Smearing bounds for a quantum plasma of three species

Point charges Z fill space on a rigid background of charge density −3/(4πr_s³), with Coulomb forces, in Hartree units. We bound the ground-state energy per particle, ε, at r_s = 0.03, 0.4, 2 and 6.

Species | Fixed share | Z | Mass | Statistics
A | 0.1 | 1 | 1 | Bose
B | 0.6 | 2 | 4 | Fermi, two flavours
C | 0.3 | 5 | 5 | Bose

Bounds are rounded outwards (lower ones down, upper ones up), and each species' trial energy is rounded up. Gaps come from the printed numbers.

Following Lieb and Narnhofer, smear each charge over a radius R, with a share Q(y) of it within yR. By Newton's theorem that lowers the repulsion, and with the self-energies Z²α/R added the electrostatic energy is positive. Here α = (1 + ∫₀¹Q²/y² dy)/2. The background costs ZβR²/(2r_s³) more, with β = ∫₀¹y² dQ. The best R = r_s∛(Zα/β) bounds the potential energy by −cZ^(5/3)/r_s, where c = (3/2)∛(α²β).

(a) The density ∝ y³(1 + 5y²) has Q = (4/19)y⁶ + (15/19)y⁸, so Q²/y² = (16/361)y¹⁰ + (120/361)y¹² + (225/361)y¹⁴. Then 2α = 1 + 16/3971 + 120/4693 + 15/361 = 55296/51623, and β = 3/19 + 12/19 = 15/19. So ∛(α/β) = 0.8787 and c ≤ 0.9143.

(b) The density ∝ (1 + y)(1 − y)² has Q = (20/3)y³ − 5y⁴ − 4y⁵ + (10/3)y⁶, so Q²/y² = (400/9)y⁴ − (200/3)y⁵ − (85/3)y⁶ + (760/9)y⁷ − (52/3)y⁸ − (80/3)y⁹ + (100/9)y¹⁰. Then 2α = 1 + 80/9 − 100/9 − 85/21 + 95/9 − 52/27 − 8/3 + 100/99 = 3541/2079, and β = 4 − 10/3 − 20/7 + 5/2 = 13/42. So ∛(α/β) = 1.401 and c ≤ 0.9117.

(c) The density ∝ (1 − y)²/y has Q = 6y² − 8y³ + 3y⁴, so Q²/y² = 36y² − 96y³ + 100y⁴ − 48y⁵ + 9y⁶. Then 2α = 1 + 12 − 24 + 20 − 8 + 9/7 = 16/7, and β = 3 − 24/5 + 2 = 1/5. So ∛(α/β) = 1.788 and c ≤ 0.9589.

The uniform ball has α = β = 3/5 and c = 9/10, the best of these. Here ⟨Z^(5/3)⟩ = 0.1 + 0.6 × 3.1748 + 0.3 × 14.620 = 6.3909, which one radius for all would raise to ∛(⟨Z²⟩²⟨Z⟩) = ∛(10² × 2.8) = 6.5421. Ideal Fermi seas bound the kinetic energy by (0.6 × 0.098919)/r_s² = 0.059351/r_s². From above, fermions take the best of a Fermi sea, a polarized one and a polarized determinant of Gaussians on a bcc lattice while bosons take a Bogoliubov state or a bcc crystal of Gaussians. The species are either mixed but independent, or apart in neutral domains, and the table has each one's energy per particle.

r_s | 0.03 | 0.4 | 2 | 6
ε ≥, uniform balls of one radius | −130.4 | −14.35 | −2.930 | −0.9797
ε ≥, (a) | −128.9 | −14.24 | −2.907 | −0.9723
ε ≥, (b) | −128.3 | −14.20 | −2.899 | −0.9695
ε ≥, (c) | −138.4 | −14.95 | −3.050 | −1.0198
ε ≥, uniform balls with R ∝ ∛Z | −125.8 | −14.01 | −2.862 | −0.9570
A mixed | −2.2 (Bogoliubov) | −0.24 (Bogoliubov) | −0.055 (Bogoliubov) | −0.0298 (crystal)
B mixed | 73.4 (sea) | −2.63 (crystal) | −0.825 (crystal) | −0.3100 (crystal)
C mixed | −147.4 (crystal) | −22.24 (crystal) | −4.930 (crystal) | −1.6982 (crystal)
ε ≤, mixed | −0.4 | −8.27 | −1.979 | −0.6984
A apart | −5.2 (Bogoliubov) | −0.65 (Bogoliubov) | −0.157 (Bogoliubov) | −0.0561 (Bogoliubov)
B apart | 144.9 (sea) | −2.92 (crystal) | −1.047 (crystal) | −0.4018 (crystal)
C apart | −164.7 (Bogoliubov) | −26.81 (crystal) | −6.017 (crystal) | −2.0808 (crystal)
ε ≤, apart | 37.1 | −9.86 | −2.449 | −0.8709
best gap/(0.9⟨Z^(5/3)⟩/r_s) | 65% | 29% | 14% | 9.0%